Grand potential of free fermions on the bow-tie lattice at T = 1/2

The infinite bow-tie lattice has sites A and B in each cell (r₁,r₂). The bonds are A–A(1,0), A–B, A–B(−1,0), A–B(0,−1), A–B(−1,−1) and their translates, where a bare letter means cell 0. Spinless fermions hop with the one-particle matrix h, whose elements are −1 on every bond, with site energies 0 on A and 2 on B measured from the chemical potential. With Boltzmann's constant 1, bound W = 1/2 − T ln 2 − Ω, where Ω is the grand potential per site.

Bounds are rounded outwards (lower ones down, upper ones up), and the gaps between them come from the printed numbers.

Over h's eigenvalues ε, Ω = ⟨ε⟩/2 − T⟨ln 2cosh(ε/2T)⟩. So W is the mean of g(x) = (1/2) ln cosh(√x) over the spectrum of x = h². As a sum of T ln(1 + x/ν²) over Matsubara frequencies ν, g has derivatives of alternating sign. The largest absolute row sum of h is 6, so x ≤ 36.

Summing the squares in a row of hᵏ gives the diagonal of h²ᵏ.
At A, h²: 6×1² = 6; h⁴: 6² + 4×2² + 14×1² = 66; h⁶: 4×13² + 2×7² + 2×4² + 4×3² + 12×2² + 10×1² = 900; h⁸: 66² + 2×36² + 2×34² + 4×21² + 4×17² + 2×14² + 4×11² + 8×6² + 4×5² + 8×4² + 4×3² + 8×2² + 10×1² = 13650.
At B, h²: 2² + 4×1² = 8; h⁴: 8² + 4×2² + 12×1² = 92; h⁶: 20² + 4×13² + 2×6² + 2×4² + 4×3² + 10×2² + 12×1² = 1268; h⁸: 92² + 2×44² + 2×38² + 4×23² + 4×17² + 4×11² + 2×6² + 4×5² + 8×4² + 16×2² + 12×1² = 19356.

For k = 0, 1, …, the moments mₖ = ⟨xᵏ⟩ begin 1, 7, 79, 1084, 16503, 266872, 4484440, 77372988. The means of (36 − x)xᵏ begin 29, 173, 1760, 22521, 327236, 5122952.

A Gauss, Radau or Lobatto rule replaces the spectrum by a few weighted nodes with the same moments up to order K, fixing none, one or both ends of x's range as nodes. The others are the roots of a polynomial that is orthogonal under the weight which vanishes at those ends. The rule integrates a Hermite interpolant of g, whose remainder has one sign, so rules with a node at 0 give lower bounds and the others upper bounds.
K = 1: Lobatto gives (29/36) g(0) + (7/36) g(36), so W ≥ 0.515.
   Gauss gives g(7), so W ≤ 0.979.
K = 2: Radau gives (30/79) g(0) + (49/79) g(79/7), so W ≥ 0.827.
   Radau gives (841/871) g(173/29) + (30/871) g(36) ≈ 0.8482 + 0.0914, so W ≤ 0.940.
K = 3: Lobatto gives 0.3332 g(0) + 0.6584 g(1760/173) + 0.008374 g(36) ≈ 0 + 0.822 + 0.022, so W ≥ 0.844.
   Gauss, from the roots of 10x² − 177x + 449, gives 0.6600 g(3.069) + 0.34000 g(14.631) ≈ 0.359 + 0.533, so W ≤ 0.892.
K = 4: Radau, from the roots of 1347x² − 29885x + 128681, gives 0.2013 g(0) + 0.57667 g(5.8466) + 0.22206 g(16.340) ≈ 0 + 0.4996 + 0.3719, so W ≥ 0.871.
   Radau, from the roots of 21111x² − 348629x + 798533, gives 0.61743 g(2.7477) + 0.38091 g(13.766) + 0.0016594 g(36) ≈ 0.309 + 0.575 + 0.004, so W ≤ 0.888.
K = 5: Lobatto, from the roots of 798533x² − 16974868x + 68739919, gives 0.18678 g(0) + 0.56572 g(5.4434) + 0.24717 g(15.814) + 0.00032567 g(36) ≈ 0 + 0.4665 + 0.4058 + 0.0009, so W ≥ 0.8732.
   Gauss, from the roots of 25899x³ − 703215x² + 4750586x − 5774633, gives 0.40888 g(1.5515) + 0.42935 g(8.3124) + 0.16177 g(17.288) ≈ 0.1292 + 0.4708 + 0.2803, so W ≤ 0.8803.

Gaps are relative to the last row's midpoint, W ≈ 0.878, and some odd K are skipped.
K | W ≥ | W ≤ | gap/W
6 | 0.8764 | 0.8796 | 0.36%
7 | 0.8767 | 0.8781 | 0.16%
8 | 0.87731 | 0.87791 | 0.068%
10 | 0.87749 | 0.87762 | 0.015%
12 | 0.877535 | 0.877562 | 0.0031%
14 | 0.8775430 | 0.8775488 | 0.00066%
16 | 0.8775447 | 0.8775460 | 0.00015%
17 | 0.87754486 | 0.87754547 | 6.9×10⁻⁵%
These rules and 20 exact moments took 0.1 s. The high-temperature series begins 7/4 − 79/24 + 542/45 − 93517/1680 ≈ −45.16, with growing terms. At K = 8, knowing only x ≤ 72 gives W ≤ 0.87797, and having no ceiling W ≤ 0.87804, which multiply the gap by 1.1 and 1.2.

Now reverse the hopping's sign on the A–A(1,0) and A–B(−1,0) bonds.
At A, h²: 6×1² = 6; h⁴: 6² + 2×3² + 12×1² = 66; h⁶: 2×13² + 2×11² + 2×9² + 8² + 12×2² + 14×1² = 868.
At B, h²: 2² + 4×1² = 8; h⁴: 8² + 2×3² + 10×1² = 92; h⁶: 24² + 2×13² + 2×9² + 6×4² + 4×2² + 16×1² = 1204.
The moments become 1, 7, 79, 1036, 14903, 227432, …, first differing at m₃. With the same K for both models, it takes K = 5 to prove that this raises Ω, by W ≤ 0.8661 against the old bound, W ≥ 0.8732.